3-state Potts model on the simple cubic lattice, with J₁, J₂, J₄, J₅ and J₆

The infinite simple cubic lattice consists of the integer points (x, y, z), with metric R² = x² + y² + z². Each site has one of 3 colours s, and H = Σ J δ(sᵢ, sⱼ), counting each pair once, with couplings labelled by symmetry class.

class | R² | example | pairs per site
1 | 1 | (0,0,0) to (1,0,0) | 3
2 | 2 | (0,0,0) to (1,1,0) | 6
4 | 4 | (0,0,0) to (2,0,0) | 3
5 | 5 | (0,0,0) to (2,1,0) | 12
6 | 6 | (0,0,0) to (2,1,1) | 12

Bound the ground-state energy per site, E₀, for (J₁, J₂, J₄, J₅, J₆) = (−4, 2, −1, 1, 1), (12, 2, −1, 1, 1) and (5, 1, 2, 1, −1).

With spatial averages P = ⟨δ(sᵢ, sⱼ)⟩, the energy per site is E = 3J₁P₁ + 6J₂P₂ + 3J₄P₄ + 12J₅P₅ + 12J₆P₆. An inequality that holds in every state of a small cluster can be averaged over all the cluster's symmetry images. That makes it a linear constraint on these moments in any configuration, periodic or not. Below, a, b, c, … are the values on a cluster's sites, in order, and brackets give the classes of their pairs. Each step adds a constraint that the last optimum violates, and minimizes E again. The steps were picked from a wider search, with the final certificate known.

For (−4, 2, −1, 1, 1), E = −12P₁ + 12P₂ − 3P₄ + 12P₅ + 12P₆. Term by term, E ≥ −15 at the moments (P₁, P₂, P₄, P₅, P₆) = (1, 0, 1, 0, 0).
On the right triangle a (0,0,0), b (1,0,0), c (0,1,0) [ab, ac in class 1; bc in 2], weights −1, 1, 1 give ⟨Σ N²⟩ = 3 − 4P₁ + 2P₂ ≥ 1, or L₁ = 1 − 2P₁ + P₂ ≥ 0. Here N is the total weight of the sites of one colour, and 3 integers with a given sum have the least Σ N² when as equal as possible. It was −1 at the last optimum; now linear programming gives E ≥ −9 at (1/2, 0, 1, 0, 0).
On the right triangle a (0,0,0), b (2,0,0), c (0,1,0) [ac in 1; ab in 4; bc in 5], weights −1, 1, 1 give ⟨Σ N²⟩ = 3 − 2P₁ − 2P₄ + 2P₅ ≥ 1, or L₂ = 1 − P₁ − P₄ + P₅ ≥ 0. It was −1/2; now E ≥ −15/2 at (1/2, 0, 1/2, 0, 0).
On the tetrahedron a (0,0,0), b (1,2,0), c (2,0,1), d (0,1,2) [ab, ac, ad in 5; bc, bd, cd in 6], unit weights give ⟨Σ N²⟩ = 4 + 6P₅ + 6P₆ ≥ 4+1+1, or L₃ = −1 + 3P₅ + 3P₆ ≥ 0. It was −1; now E ≥ −9/2 at (1/2, 0, 5/6, 1/3, 0).
On the tetrahedron a (0,0,0), b (1,0,0), c (0,1,0), d (0,0,1) [ab, ac, ad in 1; bc, bd, cd in 2], weights −1, 1, 1, 1 give ⟨Σ N²⟩ = 4 − 6P₁ + 6P₂ ≥ 1+1, or L₄ = 1 − 3P₁ + 3P₂ ≥ 0. It was −1/2; now E ≥ −3 at (1/3, 0, 1, 1/3, 0).
On the tetrahedron a (−1,−1,−1), b (1,0,0), c (0,1,0), d (0,0,1) [bc, bd, cd in 2; ab, ac, ad in 6], unit weights give ⟨Σ N²⟩ = 4 + 6P₂ + 6P₆ ≥ 4+1+1, or L₅ = −1 + 3P₂ + 3P₆ ≥ 0. It was −1; now E ≥ −2 at (2/3, 1/3, 2/3, 1/3, 0).
The certificate is E + 2 = 3L₂ + 3L₃ + 3L₄ + L₅, in which no term is negative. From above, a search of periodic cells suggests colour 1 where z ≡ 0 mod 3; colour 2 for 2; otherwise colour 3 (3-site cell). Per cell 6 of 9, 6 of 18, 6 of 9, 12 of 36 and 0 of 36 pairs are alike, which matches the optimum, so E₀ = −2.
Relative to the ordering energy (a uniformly random configuration’s energy minus this one’s), 7 + 2 = 9, the gap went 144%, 78%, 61%, 28%, 11%, 0, and dropping one constraint reopens it to 11% (L₂), 33% (L₃), 17% (L₄) or 11% (L₅). For general couplings the multipliers are 12J₆ − 3J₁ − 6J₂ − 12J₅ on L₁, −3J₄ on L₂, J₄ + 4J₅ on L₃, J₁ + 4J₂ + J₄ + 8J₅ − 8J₆ on L₄ and 4J₆ − J₄ − 4J₅ on L₅. Varying J₆ alone, the proof holds for 1 ≤ J₆ ≤ 11/8.

For (12, 2, −1, 1, 1), E = 36P₁ + 12P₂ − 3P₄ + 12P₅ + 12P₆. With L₁ to L₅, E ≥ 1 at (0, 0, 1, 0, 1/3).
On the rectangle a (0,0,0), b (2,1,0), c (0,0,1), d (2,1,1) [ac, bd in 1; ab, cd in 5; ad, bc in 6], unit weights give ⟨Σ N²⟩ = 4 + 4P₁ + 4P₅ + 4P₆ ≥ 4+1+1, or L₆ = −1 + 2P₁ + 2P₅ + 2P₆ ≥ 0. It was −1/3; now E ≥ 3 at (0, 0, 1, 0, 1/2).
On the square a (0,0,0), b (1,0,0), c (0,1,0), d (1,1,0) [ab, ac, bd, cd in 1; ad, bc in 2], unit weights give ⟨Σ N²⟩ = 4 + 8P₁ + 4P₂ ≥ 4+1+1, or L₇ = −1 + 4P₁ + 2P₂ ≥ 0. It was −1; now E ≥ 9 at (0, 1/2, 1, 0, 1/2).
The certificate is E − 9 = 6L₆ + 6L₇ + 3(1 − P₄). Take colour 1 at (0,0,0); colour 2 at (0,1,0); otherwise colour 3, with periods (1,1,1), (1,−1,1), (−1,1,1) (4-site cell). Per cell 2 of 12, 4 of 24, 12 of 12, 8 of 48 and 8 of 48 pairs are alike, and the moments are (1/6, 1/6, 1, 1/6, 1/6), so E₀ = 9.
Relative to the ordering energy, 23 − 9 = 14, the gap went 57%, 43%, 0, and dropping one constraint reopens it to 14% (L₆) or 43% (L₇). The simpler choice of colour 1 where x + y − z ≡ 0 mod 3; colour 2 for 1; otherwise colour 3 (3-site cell) has moments (0, 1/2, 0, 1/2, 1/4), so the certificate's nonzero terms are L₆ = 1/2 and 1 − P₄ = 1, and it lies 6·(1/2) + 3·1 = 6 above the lower bound.

For (5, 1, 2, 1, −1), E = 15P₁ + 6P₂ + 6P₄ + 12P₅ − 12P₆. With L₁ to L₇, E ≥ −9 at (0, 1/2, 0, 0, 1).
On (2,1,0), (1,2,0), (0,0,1) [ab in 2; ac, bc in 6], weights 1, 1, −1 give ⟨Σ N²⟩ = 3 + 2P₂ − 4P₆ ≥ 1, or L₈ = 1 + P₂ − 2P₆ ≥ 0. It was −1/2; now E ≥ −6 at (0, 1/2, 0, 0, 3/4).
On a (−1,0,0), b (0,0,0), c (1,0,0), d (0,2,0) [ab, bc in 1; ac, bd in 4; ad, cd in 5], unit weights give ⟨Σ N²⟩ = 4 + 4P₁ + 4P₄ + 4P₅ ≥ 4+1+1, or L₉ = −1 + 2P₁ + 2P₄ + 2P₅ ≥ 0. It was −1; now E ≥ −3 at (0, 1/2, 1/2, 0, 3/4).
On a (0,0,0), b (1,1,0), c (2,1,1), d (1,2,1), e (0,0,2) [ab, bc, bd, cd in 2; ae in 4; ac, ad, be, ce, de in 6], weights −1, 1, 1, 1, −1 give ⟨Σ N²⟩ = 5 + 4P₂ + 2P₄ − 10P₆ ≥ 1, or L₁₀ = 2 + 2P₂ + P₄ − 5P₆ ≥ 0. It was −1/4; now E ≥ −12/5 at (0, 1/2, 1/2, 0, 7/10).
On a (0,0,0), b (1,0,0), c (2,0,0), d (0,1,0), e (1,1,0), f (2,1,0), g (1,2,0) [ab, ad, bc, be, cf, de, ef, eg in 1; ae, bd, bf, ce, dg, fg in 2; ac, bg, df in 4; af, ag, cd, cg in 5], unit weights give ⟨Σ N²⟩ = 7 + 16P₁ + 12P₂ + 6P₄ + 8P₅ ≥ 9+4+4, or L₁₁ = −5 + 8P₁ + 6P₂ + 3P₄ + 4P₅ ≥ 0. It was −1/2; now E ≥ −23/10 at (0, 7/12, 1/2, 0, 11/15).
On a (0,0,0), b (1,0,0), c (2,0,0), d (0,1,0), e (1,1,0), with [ab] for δ(a, b), add these lines, whose means follow the arrows:
  2([ab] + [ad] + [bc] + [be] + [de]) → 10P₁
  2[bd] + [ae] + [ce] → 4P₂
  [ac] → P₄
  2[cd] → 2P₅
Over 3⁵ states the least sum is 3, so L₁₂ = −3 + 10P₁ + 4P₂ + P₄ + 2P₅ ≥ 0. It was −1/6; now E ≥ −9/4 at (0, 5/8, 1/2, 0, 3/4).
On a (0,0,0), b (1,0,0), c (2,0,0), d (0,1,0), e (1,1,0), f (2,1,0), add:
  2([ab] + [ad] + [bc] + [be] + [cf] + [de] + [ef]) → 14P₁
  [ae] + [bd] + [bf] + [ce] → 4P₂
  [ac] + [df] → 2P₄
  2([af] + [cd]) → 4P₅
Over 3⁶ states the least sum is 4, so L₁₃ = −2 + 7P₁ + 2P₂ + P₄ + 2P₅ ≥ 0. It was −1/4; now E ≥ −21/10 at (0, 3/4, 1/2, 0, 4/5).
On a (0,0,0), b (2,0,0), c (0,2,0), d (2,2,0), e (1,0,1), f (0,1,1), g (2,1,1), k (1,2,1), l (1,1,2), add:
  4([ef] + [eg] + [el] + [fk] + [fl] + [gk] + [gl] + [kl]) − 3([ae] + [af] + [be] + [bg] + [cf] + [ck] + [dg] + [dk]) → 8P₂
  4([ab] + [ac] + [bd] + [cd] + [ek] + [fg]) → 24P₄
  −4([al] + [bl] + [cl] + [dl]) − 5([ag] + [ak] + [bf] + [bk] + [ce] + [cg] + [de] + [df]) → −56P₆
Over 3⁹ states the least sum is −24, so L₁₄ = 3 + P₂ + 3P₄ − 7P₆ ≥ 0. It was −7/20; now E ≥ −42/25 at (0, 17/25, 16/25, 0, 4/5).
The certificate is E + 42/25 = (18/25)L₁₀ + (42/25)L₁₃ + (6/5)L₁₄ + (81/25)P₁ + (216/25)P₅. Take colour 1 where x + y − z ≡ 0 mod 4; colour 2 for 2; otherwise colour 3 (4-site cell). Per cell 0 of 12, 18 of 24, 6 of 12, 0 of 48 and 36 of 48 pairs are alike, and the moments are (0, 3/4, 1/2, 0, 3/4), so −42/25 ≤ E₀ ≤ −3/2. The gap, (18/25)·(1/4) = 9/50, comes from L₁₀ = 1/4. The search did not close it.
Relative to the ordering energy, 9 + 3/2 = 21/2, the gap went 71%, 43%, 14%, 8.6%, 7.6%, 7.1%, 5.7%, 1.7%, and dropping one constraint widens it to 2.5% (L₁₀), 5.2% (L₁₃) or 5.7% (L₁₄). The simpler choice of colour 1 where x + y + z ≡ 0 mod 2; otherwise colour 2 (2-site cell) has moments (0, 1, 1, 0, 1), so the certificate's nonzero term is L₁₃ = 1, and it lies (42/25)·1 = 42/25 above the lower bound.

The searches whose results were kept took 1 s.